Entropy of the hard-core lattice gas on a two-dimensional net with coordination 4 and 5

The infinite net has sites A, B and C in each cell (x,y). The bonds are A–B, A–B(1,0), A–C, A–C(1,−1), B–B(0,1), B–C, C–C(0,1) and their translates, where a bare letter means cell 0. Each site holds n = 0 or 1 particles. The Boltzmann weight has a factor (1 − nᵢnⱼ) for each bond. Z sums these weights on a box of N sites with free boundaries. Bound p = lim (ln Z)/N, the entropy per site.

Bounds are rounded outwards (lower ones down, upper ones up). Gaps and percentages come from the printed numbers.

Give the states 0, 1 independent probabilities (1/2, 1/2) on A; (1, 0) on B and C, which breaks no exclusion. No state has an entropy above p, so p ≥ 0.2310.

Order the sites by y, then x, then letter, and write the weight as a product of one factor W per site, which depends on that site and on a few earlier ones, its shield. Summing over the last site turns its W into a number R(shield), and so on backwards, so each site multiplies Z by between min R and max R. Moving a positive factor from some sites in one W to their translates in another leaves p unchanged, and can make R more even. Each site is numbered 0, and its shield 1, 2, … is the first k of its list, but always includes those before the semicolon, with which it interacts.
A: C(1,−1); C(0,−1), A(−1,0), B(0,−1), B(1,−1), C(2,−1), C(−1,0), B(−1,0), B(2,−1), C(3,−1), C(−2,0), B(−2,0)
B: A, A(−1,0), B(0,−1); C(0,−1), C(−1,0), B(−1,0), C(1,−1), B(1,−1), C(2,−1), C(−2,0), B(−2,0), B(2,−1)
C: B, A, C(0,−1); C(−1,0), B(−1,0), C(1,−1), B(1,−1), C(2,−1), C(−2,0), B(−2,0), B(2,−1), C(3,−1)
States that break an exclusion within the shield cannot occur, and are left out.

With nothing moved, only the sites that interact with site 0 matter.
A: W = (1 − n₀n₁), so R(0) = 2, R(1) = 1.
B: W = (1 − n₀n₁)(1 − n₀n₂)(1 − n₀n₃), so R(000) = 2, and otherwise R = 1.
C: With the exclusion already obeyed on 1–2, W = (1 − n₀n₁)(1 − n₀n₂)(1 − n₀n₃), so R(000) = 2, and otherwise R = 1.
Hence 1 × 1 × 1 ≤ e^(3p) ≤ 2 × 2 × 2, and 0.000 ≤ p ≤ 0.694.

At k = 1, move factors from 1 of A to 0 of C; 1 of B to 0 of A; 2 of B to 0 of A; 3 of B to 0 of B; 2 of C to 0 of A; 1 of C to 0 of B and 3 of C to 0 of C.
A: W = (1 − n₀n₁) · (8/5)^n₁ · (5/6)^(2n₀) · (9/11)^n₀, so R(0) = 1 + 25/44 = 69/44, R(1) = 8/5.
B: W = (1 − n₀n₁)(1 − n₀n₂)(1 − n₀n₃) · (6/5)^(−n₀ + n₁ + n₂ + n₃) · (9/11)^n₀, so R(000) = 1 + 15/22 = 37/22, R(001) = R(010) = R(100) = 6/5, R(011) = R(101) = R(110) = 36/25, R(111) = 216/125.
C: With the exclusion already obeyed on 1–2, W = (1 − n₀n₁)(1 − n₀n₂)(1 − n₀n₃) · (5/8)^n₀ · (11/9)^(−n₀ + n₁ + n₂ + n₃), so R(000) = 1 + 45/88 = 133/88, R(001) = R(010) = R(100) = 11/9, R(011) = R(101) = 121/81.
Hence 69/44 × 6/5 × 11/9 ≤ e^(3p) ≤ 8/5 × 216/125 × 133/88, and 0.277 ≤ p ≤ 0.477.

Next, arbitrary moved factors are optimized for each side separately, the lower one by a local search. The upper bound is then the Markov entropy decomposition, which replaces the entropy per site by that of a site given its shield. Gaps are relative to Δ ≈ 0.382, the midpoint of the best bounds.
k | shield states | p ≥ | p ≤ | gap/Δ | time
1 | 16 | 0.352 | 0.437 | 22% | 0.2 s
2 | 18 | 0.352 | 0.437 | 22% | 0.2 s
3 | 20 | 0.360 | 0.419 | 15% | 0.2 s
4 | 32 | 0.372 | 0.401 | 7.6% | 0.2 s
6 | 82 | 0.3807 | 0.3839 | 0.84% | 0.2 s
8 | 217 | 0.3814 | 0.3829 | 0.39% | 0.4 s
10 | 706 | 0.38191 | 0.38218 | 0.071% | 1 s
12 | 1,953 | 0.381979 | 0.382067 | 0.023% | 19 s

Adding B(0,−1) for A, C(0,−1) for B and C(−1,0) for C at k = 4 divides the gap by 2.0, while adding C(0,−1) for A at k = 2 doesn't change it to the digits shown. The Bethe approximation, 0.3845, lies 0.64% of Δ above the best upper bound. At k = 8, the upper bound is 0.694 with nothing moved, 0.4370 with one-site factors, 0.3881 with pairs and 0.3829 with triples, as with all factors.

The local distribution that attains the k = 12 upper bound has, uncertified, ⟨nᵢ⟩ = 0.203, against 0.167 in the product state. With an added weight w^(nᵢ) for each site, the bounds on p are these.
w | product state ≥ | k = 8 ≥ | k = 8 ≤
4/5 | 0.195 | 0.3379 | 0.3391
7/8 | 0.209 | 0.3550 | 0.3563
10/11 | 0.215 | 0.3625 | 0.3638
1 | 0.231 | 0.3814 | 0.3829
11/10 | 0.247 | 0.4009 | 0.4026
8/7 | 0.253 | 0.4089 | 0.4107
5/4 | 0.270 | 0.4279 | 0.4299